Lower bounds from smaller clusters, for charges (−1, −3, +3, +1) of masses (10, 5, 1.5, 1)

Four point charges move in continuous three-dimensional space, with H = Σ pᵢ²/2mᵢ + Σᵢ<ⱼ qᵢqⱼ/rᵢⱼ and ħ = 1. Particles 1 to 4 have charges −1, −3, +3, +1 and masses 10, 5, 1.5, 1. E is the bottom of the spectrum, at zero total momentum. Labels such as 13 name groups of particles. Bound E by splitting H.

Bounds are rounded outwards (lower ones down, upper ones up), with each ν in the sums over pairs rounded down. Gaps, and percentages of them, come from the printed numbers.

If H is split into pieces, E is at least the sum of their ground energies. An attraction −g/r with kinetic energy νk²/2, where the momentum k is conjugate to the separation, has the ground energy −g²/(2ν). An isolated pair has ν = 1/mᵢ + 1/mⱼ:
attracting pairs | g | ν | energy alone
13 | 3 | 23/30 | −5.870
14 | 1 | 1.1 | −5/11
23 | 9 | 13/15 | −46.73
24 | 3 | 1.2 | −3.75

Drop the repulsions (12, 34) and divide each particle's kinetic energy equally among its attractions. Rounded down, the pairs get ν₁₃ = 0.3833; ν₁₄ = 0.55; ν₂₃ = 13/30; ν₂₄ = 0.6, so E ≥ −½[9/0.3833 + 1/0.55 + 81/(13/30) + 9/0.6] ≥ −113.62. Better, particle 1 gives all to 13; 2 gives all to 23; 3 gives 0.21 to 13 and 0.79 to 23; 4 gives 0.25 to 14 and 0.75 to 24. Then ν₁₃ = 0.24; ν₁₄ = 0.25; ν₂₃ = 0.7266; ν₂₄ = 0.75, and E ≥ −½[9/0.24 + 1/0.25 + 81/0.7266 + 9/0.75] ≥ −82.49.

At zero total momentum p₁ can be eliminated, and any combination Σcₙpₙ with cⱼ − cᵢ = 1 (and c₁ = 0) is conjugate to the separation of i and j. A semidefinite program picks
k₁₃ = 0.693p₂ + p₃ + 0.415p₄, ν₁₃ = 0.403
k₁₄ = 0.096p₂ + 0.088p₃ + p₄, ν₁₄ = 0.292
k₂₃ = −0.343p₂ + 0.657p₃ − 0.084p₄, ν₂₃ = 0.827
k₂₄ = −0.085p₂ − 0.059p₃ + 0.915p₄, ν₂₄ = 0.873
To three decimals, Σνk² is 0.3p₂² + 0.765p₃² + 1.098p₄² + 0.2p₂·p₃ + 0.2p₂·p₄ + 0.2p₃·p₄, and twice the kinetic energy is 0.3p₂² + 0.767p₃² + 1.1p₄² + 0.2p₂·p₃ + 0.2p₂·p₄ + 0.2p₃·p₄. Unrounded, the latter minus the former is positive semidefinite. So E ≥ −½[9/0.403 + 1/0.292 + 81/0.827 + 9/0.873] ≥ −67.01.

A triple can also keep part of a repulsion. Each takes a positive part of the kinetic form, which fixes its three ν (rounded here, with their shares of the isolated values; the rest of each is spent in triples that lack that pair). Its energy is at least inf (hφ)/φ for its Hamiltonian h and any φ > 0 (Barta). Here log φ is a polynomial of 255 terms in compactified distances, and Bernstein expansions verify the infimum. With optimized shares:
134: potential −0.1/r₁₄, with ν₁₃ = 0.0018 (0.23%), ν₁₄ = 0.1089 (9.9%), ν₃₄ = 0.0826 (5.0%). With one attraction only, the hydrogenic formula in the unrounded ν puts it above −0.0460.
234: potential −4.23/r₂₃ − 3/r₂₄ + 3/r₃₄, with ν₂₃ = 0.4072 (47%), ν₂₄ = 0.3258 (27%), ν₃₄ = 0.3200 (19%). Its pair 23 alone would have −21.97, and the triple is above −22.051.
123: potential −3/r₁₃ − 4.77/r₂₃ + 3/r₁₂, with ν₁₃ = 0.4961 (65%), ν₂₃ = 0.4594 (53%), ν₁₂ = 0.0536 (18%). Its pair 23 alone would have −24.76, and the triple is above −24.831.
124: potential −0.9/r₁₄, with ν₁₄ = 0.9802 (89%), ν₂₄ = 0.7422 (62%), ν₁₂ = 0.0165 (5.5%). With one attraction only, the hydrogenic formula in the unrounded ν puts it above −0.414.
So E ≥ −0.0460 − 22.051 − 24.831 − 0.414 ≥ −47.35.

From above, the separately calculated fragments 14 + 23 give E ≤ −47.18, which 200 correlated Gaussians don't improve. Relative to that energy:
pieces | E ≥ | gap | seconds
pairs, equal shares | −113.62 | 141% | –
pairs, tuned shares | −82.49 | 75% | –
pairs, mixed momenta | −67.01 | 42% | 0.04
triples | −47.35 | 0.36% | 35
Thus −47.35 ≤ E ≤ −47.18, from the row for triples. Triples close 99% of the gap that pairs leave.

The rest is uncertified. The triples' own trial energies add up to −47.20, so up to about 88% of their gap comes from bounding them, and the rest from the splitting. With the repulsions dropped, the best triples would give about −65.7. The last column is the loss, relative to |E|, of the best splitting without that triple and its copies.
triple | loss without it
134 | under 0.5%
234 | 8.4%
123 | 27%
124 | under 0.5%